Three lower bounds compared for a sextic potential on the line

(a) A particle on the line has H = −d²/dx² + V with V = x⁶/4 + 2x⁴ + x²/4 (ħ²/2m = 1). E₀ is its lowest energy. Bound E₀ by a solvable potential, by a factorization and by Temple's inequality.
(b) As in (a), with V = x⁶/4 + 2x⁴ + 2x².

Bounds are rounded outwards (lower ones down, upper ones up), and energy variances are rounded up. Gaps, percentages and ratios of misses come from the rounded numbers as printed.

(a) The ground state has no node, so work among even states. By symmetry all formulas are written for x > 0.

The harmonic potential V₀ = 9x²/4 has levels eₙ = (3/2)(4n + 1). Since
  V − V₀ + 1/2 = x⁶/4 + 2x⁴ − 2x² + 1/2 = 2(x² − 1/2)² + x⁶/4 ≥ 0
min–max gives E₀ ≥ 3/2 − 1/2 = 1.

For real W(x), integrating ‖ψ′ + Wψ‖² by parts gives H = A†A + U, with A = d/dx + W and U = V + W′ − W² (W(0) = 0 leaves no boundary term). As A†A ≥ 0, E₀ ≥ inf U, and a number lies under U if the difference can be written with no negative term. With W = bx³ + ax, U = (1/4 − b²)x⁶ + (2 − 2ab)x⁴ + (−a² + 3b + 1/4)x² + a, and inf U is largest near a = 1.45 and b = 0.500. For W = x³/2 + 7x/5,
  W′ = 3x²/2 + 7/5 and W² = x⁶/4 + 7x⁴/5 + 49x²/25
  U = 3x⁴/5 − 21x²/100 + 7/5
  U − 11/8 = 3x⁴/5 − 21x²/100 + 1/40 = (3/5)(x² − 7/40)² + 53/8000 ≥ 0
so E₀ ≥ 11/8 = 1.375.

Let E₁ be the next level in this sector. The harmonic potential V₀ = 4x² has levels eₙ = 2(4n + 1). Since
  V − V₀ + 8/5 = x⁶/4 + 2x⁴ − 15x²/4 + 8/5 = (1/4)x²(x² − 1)² + (5/2)(x² − 4/5)² ≥ 0
min–max gives E₁ ≥ 10 − 8/5 = 42/5. If E₁ ≥ ρ, then (H − E₀)(H − ρ) ≥ 0, so a state of mean energy η < ρ and variance σ² gives Temple's bounds η − σ²/(ρ − η) ≤ E₀ ≤ η.

For ψ = φ = e^(−x²), (H − 2)ψ = (x⁶/4 + 2x⁴ − 15x²/4)φ. Averaging over the normalized φ², ⟨xⁿ⁺²⟩/⟨xⁿ⟩ = (n + 1)/4, so ⟨x²⟩ = 1/4, ⟨x⁴⟩ = 3/16, ⟨x⁶⟩ = 15/64, ⟨x⁸⟩ = 105/256, ⟨x¹⁰⟩ = 945/1024 and ⟨x¹²⟩ = 10395/4096. Then
  (ψ, (H − 2)ψ) = ⟨x⁶/4 + 2x⁴ − 15x²/4⟩ = 15/256 + 3/8 − 15/16 = −129/256
  ‖(H − 2)ψ‖² = ⟨x¹²/16 + x¹⁰ + 17x⁸/8 − 15x⁶ + 225x⁴/16⟩ = 10395/65536 + 945/1024 + 1785/2048 − 225/64 + 675/256 = 70395/65536
so η = 2 − 129/256 = 383/256 and σ² = 70395/65536 − (129/256)² < 0.821. Thus E₀ ≥ 383/256 − 0.821/(42/5 − 383/256) > 1.377.

So 1.377 ≤ E₀ ≤ 1.497, a gap of 8.2% of the zero-point energy. Numerically (uncertified) E₀ ≈ 1.4626. On the same scale the lower bounds 1.000, 1.375 and 1.377 miss it by 32%, 6.0% and 5.9%, and the upper by 2.4%.

(b) The harmonic potential V₀ = 25x²/9 has levels eₙ = (5/3)(4n + 1). Since
  V − V₀ + 1/12 = x⁶/4 + 2x⁴ − 7x²/9 + 1/12 = (49/27)(x² − 3/14)² + x⁶/4 + 5x⁴/27 ≥ 0
min–max gives E₀ ≥ 5/3 − 1/12 = 19/12.

With W = bx³ + ax, U = (1/4 − b²)x⁶ + (2 − 2ab)x⁴ + (−a² + 3b + 2)x² + a, and inf U is largest near a = 1.89 and b = 0.500. For W = x³/2 + 47x/25,
  W′ = 3x²/2 + 47/25 and W² = x⁶/4 + 47x⁴/25 + 2209x²/625
  U = 3x⁴/25 − 43x²/1250 + 47/25
  U − 563/300 = 3x⁴/25 − 43x²/1250 + 1/300 = (3/25)(x² − 1/6)² + 7x²/1250 ≥ 0
so E₀ ≥ 563/300 > 1.876.

The harmonic potential V₀ = 25x²/4 has levels eₙ = (5/2)(4n + 1). Since
  V − V₀ + 9/4 = x⁶/4 + 2x⁴ − 17x²/4 + 9/4 = (x² − 1)²(x²/4 + 9/4) + x⁴/4 ≥ 0
min–max gives E₁ ≥ 25/2 − 9/4 = 41/4.

For ψ = φ = e^(−5x²/4), (H − 5/2)ψ = (x⁶/4 + 2x⁴ − 17x²/4)φ. Averaging over the normalized φ², ⟨xⁿ⁺²⟩/⟨xⁿ⟩ = (n + 1)/5, so ⟨x²⟩ = 1/5, ⟨x⁴⟩ = 3/25, ⟨x⁶⟩ = 3/25, ⟨x⁸⟩ = 21/125, ⟨x¹⁰⟩ = 189/625 and ⟨x¹²⟩ = 2079/3125. Then
  (ψ, (H − 5/2)ψ) = ⟨x⁶/4 + 2x⁴ − 17x²/4⟩ = 3/100 + 6/25 − 17/20 = −29/50
  ‖(H − 5/2)ψ‖² = ⟨x¹²/16 + x¹⁰ + 15x⁸/8 − 17x⁶ + 289x⁴/16⟩ = 2079/50000 + 189/625 + 63/200 − 51/25 + 867/400 = 9831/12500
so η = 5/2 − 29/50 = 48/25 and σ² = 9831/12500 − (29/50)² = 2813/6250. Thus E₀ ≥ 48/25 − (2813/6250)/(41/4 − 48/25) > 1.865.

So 1.876 ≤ E₀ ≤ 1.920, a gap of 2.3% of the zero-point energy. Numerically (uncertified) E₀ ≈ 1.8893. On the same scale the lower bounds 1.583, 1.876 and 1.865 miss it by 16%, 0.70% and 1.3%, and the upper by 1.6%. Here the factorization comes 0.0243/0.0133 ≈ 1.8 times closer than Temple's inequality.